Ising model on the strained kagome lattice, with J₁, J₂, Y and h

The infinite strained kagome lattice has sites (1,−1), (1,1) of type A and (2,0) of type B, repeated with periods (4,0) and (2,2), with metric R² = x² + 4y². Each site has a spin σ = ±1, and H = Σ J σᵢσⱼ + Σ Y σᵢσⱼσₖσₗ − Σ h σᵢ, counting each pair once, with couplings labelled by symmetry class. Y acts on every image of the 4-site cluster (2,0), (−1,1), (1,1), (3,1) (4/3 per site).

class | R² | example | pairs per site
1 | 4 | (−1,1) to (1,1), A–A | 2/3
2 | 5 | (1,1) to (2,0), A–B | 4/3

Bound the ground-state energy per site, E₀, for (J₁, J₂, Y, h) = (3, −1, 1, 1), (3, 1, −1, 1) and (−5, 1, 1, 6).

With spatial averages M = ⟨σ⟩, C = ⟨σᵢσⱼ⟩ and U = ⟨σᵢσⱼσₖσₗ⟩, the energy per site is E = (2/3)J₁C₁ + (4/3)J₂C₂ + (4/3)YU − (2/3)hM_A − (1/3)hM_B. An inequality that holds in every state of a small cluster can be averaged over all the cluster's symmetry images. That makes it a linear constraint on these moments in any configuration, periodic or not. Below, a, b, c, … are the values on a cluster's sites, in order, and brackets give the classes of their pairs. Each step adds a constraint that the last optimum violates, and minimizes E again. The steps were picked from a wider search, with the final certificate known.

For (3, −1, 1, 1), E = −(2/3)M_A − (1/3)M_B + 2C₁ − (4/3)C₂ + (4/3)U. Term by term, E ≥ −17/3 at the moments (M_A, M_B, C₁, C₂, U) = (1, 1, −1, 1, −1).
On the pair a (−1,1), b (1,1) [types AA; in class 1], L₁ = ⟨(1−a)(1−b)⟩ = 1 − 2M_A + C₁ ≥ 0. It was −2 at the last optimum; now linear programming gives E ≥ −5 at (0, 1, −1, 1, −1).
On (2,0), (1,1) [types BA; in class 2], L₂ = ⟨(1−a)(1+b)⟩ = 1 + M_A − M_B − C₂ ≥ 0. It was −1; now E ≥ −14/3 at (0, 0, −1, 1, −1).
On the triangle a (−1,1), b (1,1), c (0,2) [types AAB; ab in class 1; ac, bc in 2], ⟨(a+b−c)²⟩ = 3 + 2C₁ − 4C₂ ≥ 1, as the sum is odd, so L₃ = 1 + C₁ − 2C₂ ≥ 0. It was −2; now E ≥ −11/3 at (0, 1, −1, 0, −1).
On a (2,0), b (−1,1), c (1,1), d (3,1) [types BAAA], add these lines, whose means follow the arrows:
  bc → C₁
  ad → C₂
  abcd → U
Over 2⁴ states the least sum is −1, so L₄ = 1 + C₁ + C₂ + U ≥ 0. It was −1; now E ≥ −3 at (1/3, 1, −1/3, 1/3, −1).
The certificate is E + 3 = (1/3)L₁ + L₃ + (2/3)L₄ + (1/3)(1 − M_B) + (2/3)(1 + U), in which no term is negative. From above, a search of periodic cells suggests σ = −1 only where x ≡ 1 mod 6 (9-site cell). Per cell 4 of 6 and 4 of 12 pairs are antiparallel, which matches the optimum, so E₀ = −3.
Relative to the ordering energy (a uniformly random configuration’s energy minus this one’s), 3, the gap went 89%, 67%, 56%, 22%, 0, and dropping one constraint reopens it to 15% (L₁), 56% (L₃) or 22% (L₄). For general couplings the multipliers are h/3 on L₁, (2J₁ − 4J₂ − h)/9 on L₃, (4J₁ + 4J₂ − 2h)/9 on L₄, h/3 on (1 − M_B) and (12Y + 2h − 4J₁ − 4J₂)/9 on (1 + U). Varying h alone, the proof holds for 0 ≤ h ≤ 4.

For (3, 1, −1, 1), E = −(2/3)M_A − (1/3)M_B + 2C₁ + (4/3)C₂ − (4/3)U. With L₁ to L₄, E ≥ −5 at (0, 1, −1, −1, 1).
On the sites of L₂, L₅ = ⟨(1−a)(1−b)⟩ = 1 − M_A − M_B + C₂ ≥ 0. It was −1; now E ≥ −14/3 at (0, 0, −1, −1, 1).
On the sites of L₃, (a+b+c)² ≥ 1 gives L₆ = 1 + C₁ + 2C₂ ≥ 0. It was −2; now E ≥ −11/3 at (0, 1, −1, 0, 1).
On the sites of L₄, add:
  bc → C₁
  −ad → −C₂
  −abcd → −U
Over 2⁴ states the least sum is −1, so L₇ = 1 + C₁ − C₂ − U ≥ 0. It was −1; now E ≥ −25/9 at (1/3, 1/3, −1/3, −1/3, 1).
On the sites of L₄, add:
  −(b + c + d) → −3M_A
  −a → −M_B
  cd → C₁
  ac + ad → 2C₂
  −abcd → −U
Over 2⁴ states the least sum is −2, so L₈ = 2 − 3M_A − M_B + C₁ + 2C₂ − U ≥ 0. It was −4/3; now E ≥ −23/9 at (−1/3, 1, −1/3, −1/3, 1).
The certificate is E + 23/9 = (8/9)L₆ + (8/9)L₇ + (2/9)L₈ + (1/9)(1 − M_B) + (2/9)(1 − U). Take σ = −1 only where x ≡ 1, 3 mod 6 (9-site cell). Per cell 4 of 6 and 8 of 12 pairs are antiparallel, which matches the optimum, so E₀ = −23/9.
Relative to the ordering energy, 23/9, the gap went 96%, 83%, 43%, 8.7%, 0, and dropping one constraint reopens it to 70% (L₆), 34% (L₇) or 8.7% (L₈). As C₂ = −1/3 + (1/3)L₆ − (1/3)L₇ + (1/3)(1 − U), any configuration within ε of E₀ has −1/3 − (3/8)ε ≤ C₂ ≤ −1/3 + (3/2)ε.

For (−5, 1, 1, 6), E = −4M_A − 2M_B − (10/3)C₁ + (4/3)C₂ + (4/3)U. With L₁ to L₈, E ≥ −28/3 at (1, 1, 1, 1, −1).
On the sites of L₄, add:
  −bc → −C₁
  −ad → −C₂
  abcd → U
Over 2⁴ states the least sum is −1, so L₉ = 1 − C₁ − C₂ + U ≥ 0. It was −2; now E ≥ −8 at (1, −1, 1, −1, −1).
The certificate is E + 8 = 2L₅ + (2/3)L₉ + 2(1 − M_A) + (8/3)(1 − C₁) + (2/3)(1 + U). Take σ = +1 on type A and σ = −1 on type B. Per cell 0 of 2 and 4 of 4 pairs are antiparallel, which matches the optimum, so E₀ = −8.
Relative to the ordering energy, 8, the gap went 17%, 0, and dropping one constraint reopens it to 17% (L₅) or 17% (L₉). For general couplings the multipliers are h/3 on L₅, (h − 4J₂)/3 on L₉, h/3 on (1 − M_A), (4J₂ − 2J₁ − h)/3 on (1 − C₁) and (4J₂ + 4Y − h)/3 on (1 + U). Varying h alone, the proof holds for 4 ≤ h ≤ 8. Above 8 the structure is beaten by σ = +1 everywhere, with moments (1, 1, 1, 1, 1).

The searches whose results were kept took 0.6 s.